The mean square radius and kinetic energy of a particle in a power-law well, for l = 0

One particle moves in the 3D continuum with H = −½∇² + V, where V = r. Its lowest state with angular momentum l = 0 is ψ, with energy E₀. Enclose the mean square radius ⟨r²⟩ and the kinetic energy ⟨T⟩, using trial functions that are exp(−κr) times a polynomial of n terms. Bounds are rounded outwards. Widths are taken from the printed bounds; other table entries, intermediate steps and diagnostics use unrounded values.

The bound τ is rounded up, except where it multiplies another number. The table's energies E and the margin after “within” are rounded up too.

As r is convex in 1/r, it lies above its tangent at r = 5/3, 10/3 − 25/(9r). So V ≥ 10/3 − 25/(9r), and the second l = 0 level is at least β = 10/3 − (25/9)²/8 = 1535/648 ≈ 2.368.

Take the radial trial function φ = (1 + 2r)g, with g = exp(−5r/3). Averages over the density g²r² are [rᵏ] = (k + 2)!/(2×(10/3)ᵏ). Hφ = hg, with h = −1/(3r) + 95/18 − 16r/9 + 2r². The squared norm is 1 + 18/5 + 108/25 = 223/25, while [(1 + 2r)h] = −5/9 + 83/18 + 79/10 − 42/25 + 162/25 = 754/45 ≈ 16.7556 and [h²] = 50/81 − 475/81 + 9409/324 − 814/45 + 1966/75 − 288/25 + 1458/125 = 1298497/40500 ≈ 32.0617. So E ≈ 1.8784, which before rounding leaves the variance σ² ≈ 0.065873. By Temple and Eckart, φ's angle to ψ has tan θ ≤ τ = σ/(β − E) = 0.25666/0.49040 ≈ 0.5234.

A small angle alone does not bound an unbounded A. But expanding ⟨ψ|A|φ⟩ about either state shows that their means differ by at most τ(Δ + Δ_ψ), where Δ and Δ_ψ are the standard deviations of A in φ and ψ. For A = r², φ has ⟨A⟩ = 2403/1115 ≈ 2.155 and ⟨A²⟩ = 538731/55750, so Δ = 2.240. The gap limits ψ's spread: Aψ's excited part has the energy ½⟨A′²⟩, so Δ_ψ² ≤ ⟨A′²⟩/(2(β − E)) = 4.078⟨r²⟩. The unknown X = ⟨r²⟩ then obeys X ≤ 3.328 + 1.057√X, so X ≤ 5.894. From below, A ≥ 0 is enough (Weinhold): ⟨A⟩ ≥ ⟨ψ|A|φ⟩²/2.155 ≥ (2.155 − 0.5234×2.240)²/(2.155(1 + τ²)) ≈ 0.3517.

Take A = T. As V ≥ 0, the kinetic energy obeys T ≤ H. The error δ = φ − ψ cos θ has ‖δ‖² ≤ τ²/(1 + τ²) = 0.2151 and, by Temple, ⟨δ|H − E₀|δ⟩ = E − E₀ ≤ σ²/(β − E) = 0.1344. So ⟨δ|T|δ⟩ ≤ (0.134 + 0.215×1.878) < 0.539. In φ, ⟨A⟩ = 2275/4014 ≈ 0.5668, and since √⟨A⟩ is a norm, cos θ √⟨A⟩ in ψ is within 0.734 of 0.7528. That gives [0.00, 2.82].

Each row takes the round κ with the least τ, in a range set by a numerical estimate of ⟨r⟩, with round coefficients up to n = 2 and Ritz vectors beyond, all evaluated in exact rationals. The times leave out the search:
n | κ | ms | E | σ | τ | ⟨r²⟩ in φ | in ψ | ⟨T⟩ in φ | in ψ
1 | 1 | 0.3 | 2.00000 | 0.866 | 2.35 | 3.000 | [0.0, 50.5] | 0.5000 | [0.0, 45.4]
2 | 5/3 | 0.5 | 1.87843 | 0.257 | 0.524 | 2.155 | [0.35, 5.90] | 0.5668 | [0.00, 2.82]
3 | 9/4 | 1 | 1.85877 | 0.104 | 0.204 | 1.915 | [1.19, 2.98] | 0.6046 | [0.22, 1.23]
4 | 8/3 | 3 | 1.85642 | 0.0614 | 0.120 | 1.860 | [1.45, 2.44] | 0.6146 | [0.360, 0.950]
6 | 8/3 | 2 | 1.85577 | 0.00617 | 0.0121 | 1.837 | [1.798, 1.890] | 0.6185 | [0.589, 0.649]
8 | 8/3 | 4 | 1.85576 | 0.00159 | 0.00310 | 1.837 | [1.826, 1.851] | 0.6186 | [0.611, 0.627]
12 | 10/3 | 7 | 1.85576 | 4.31×10⁻⁵ | 8.40×10⁻⁵ | 1.83671 | [1.83643, 1.83708] | 0.61859 | [0.61838, 0.61879]

The last intervals are 0.035% and 0.066% of their middles wide. Finite differences (uncertified) give ⟨r²⟩ = 1.837 and ⟨T⟩ = 0.6186, and the rest of the spectrum from 3.24, so β keeps 37% of the gap. The worked φ's true tan θ is 0.11, against 0.53. For ⟨r²⟩, the true Δ_ψ is 1.62, against the last row's bound of 2.68.